Temple and Schur bounds for Cu₄Ni as a ring of 5 with second-neighbour bonds

Sites 1, 2, 3, 5 are Cu²⁺ (s = 1/2); site 4 is Ni²⁺ (s = 1). H = Σ J Sᵢ·Sⱼ over 10 bonds (model values, cm⁻¹):
J = 60 on 2–5, 3–5
J = 50 on 1–3
J = 40 on 1–4, 2–4, 3–4
J = 36 on 4–5
J = −20 on 1–2, 1–5, 2–3
Bound E(S), the lowest energy of total spin S, and find the ground state's spin.

Bounds are rounded outwards (lower ones down, upper ones up), and the squared elements w and the terms of Schur's sum are rounded up. Errors and differences come from the printed numbers.

With S(…) summing spins, H is H₀ = −20 S₂·S₃ + 60 S(2,3)·S₅ − 20 S₁·S(2,3,5) + 40 S(1,2,3,5)·S₄ plus V = 70 S₁·S₃ − 4 S₄·S₅. If S(2,3), S(2,3,5) and S(1,2,3,5) have spins a, b and c, H₀ has Kambe's levels ε = −40 a(a+1) + 40 b(b+1) − 30 c(c+1) + 20 S(S+1) − 40. Piece by piece,
  70 S₁·S₃ ≥ −70×(1/2)×(1/2 + 1) = −52.5
  −4 S₄·S₅ ≥ −4×1×(1/2) = −2
So V ≥ −52.5 − 2 = −54.5.

By Weyl, a sector's nth level is at least its nth ε − 54.5; ρ is this bound for n = 2. Its first Kambe state has ⟨H⟩ = η ≥ E, where each bond of V adds J × projection factors × the dot product of the groups it joins. V's squared elements w to other states follow from 6j symbols, and only nonzero ones are listed. Temple gives E ≥ η − Σw/(ρ − η) if η < ρ. The Schur complement gives E ≥ L if L < ρ and Σ w/(ε − 54.5 − L) ≤ η − L.

S = 0, 3 multiplets: (a, b, c) = (1, 1/2, 1) at ε = −150, (0, 1/2, 1) at −70, (1, 3/2, 1) at −30.
  η = −150 + 70×(2/3)×(1/4) − 4×(−1/6)×(−2) = −419/3, between −139.667 and −139.666, and ρ = −124.5.
  To (0, 1/2, 1) at −70: w = 70²×1/48 < 102.1
  To (1, 3/2, 1) at −30: w = (70 − 2×4)²×1/18 < 213.6
  Temple: E ≥ −139.667 − 315.7/15.166 ≥ −160.49.
  Schur: L = −147.5 works, as 102.1/23 + 213.6/63 ≤ 4.44 + 3.391 = 7.831 ≤ 7.833.

S = 1, 6 multiplets: (a, b, c) = (1, 1/2, 1) at ε = −110, (1, 3/2, 2) at −110, (1, 1/2, 0) at −50, (0, 1/2, 1) at −30, …
  η = −110 + 70×(2/3)×(1/4) − 4×(−1/6)×(−1) = −99. The lowest ε is degenerate, so Weyl's E ≥ −164.5 stands.

Diagonalization certifies −145.176 ≤ E(0) ≤ −145.175. Errors from that upper end, relative to η − E ≈ −139.666 + 145.175 = 5.509, with Schur and Ritz keeping the lowest Kambe states exactly:
  Weyl: ≥ −204.5 (1077%)
  Temple: ≥ −160.49 (278%)
  1 state: ≥ −147.5 (42%), ≤ −139.666 (100%)
  2 states: ≥ −147.20 (37%), ≤ −141.02 (75%)
With the true second level, about −84.65, in place of ρ, Temple's formula would give −139.666 − 315.7/55.016 ≈ −145.40, an error of 4.1%.

For other spins Weyl gives E(2) ≥ −84.5 from (1, 1/2, 1), E(3) ≥ 35.5 from (1, 3/2, 2). That leaves S = 0 and 1 open. With every sector diagonalized, E(0) ≤ −145.175 and any other spin has E ≥ −105.566, so 0 is lowest, by at least 39.609 cm⁻¹.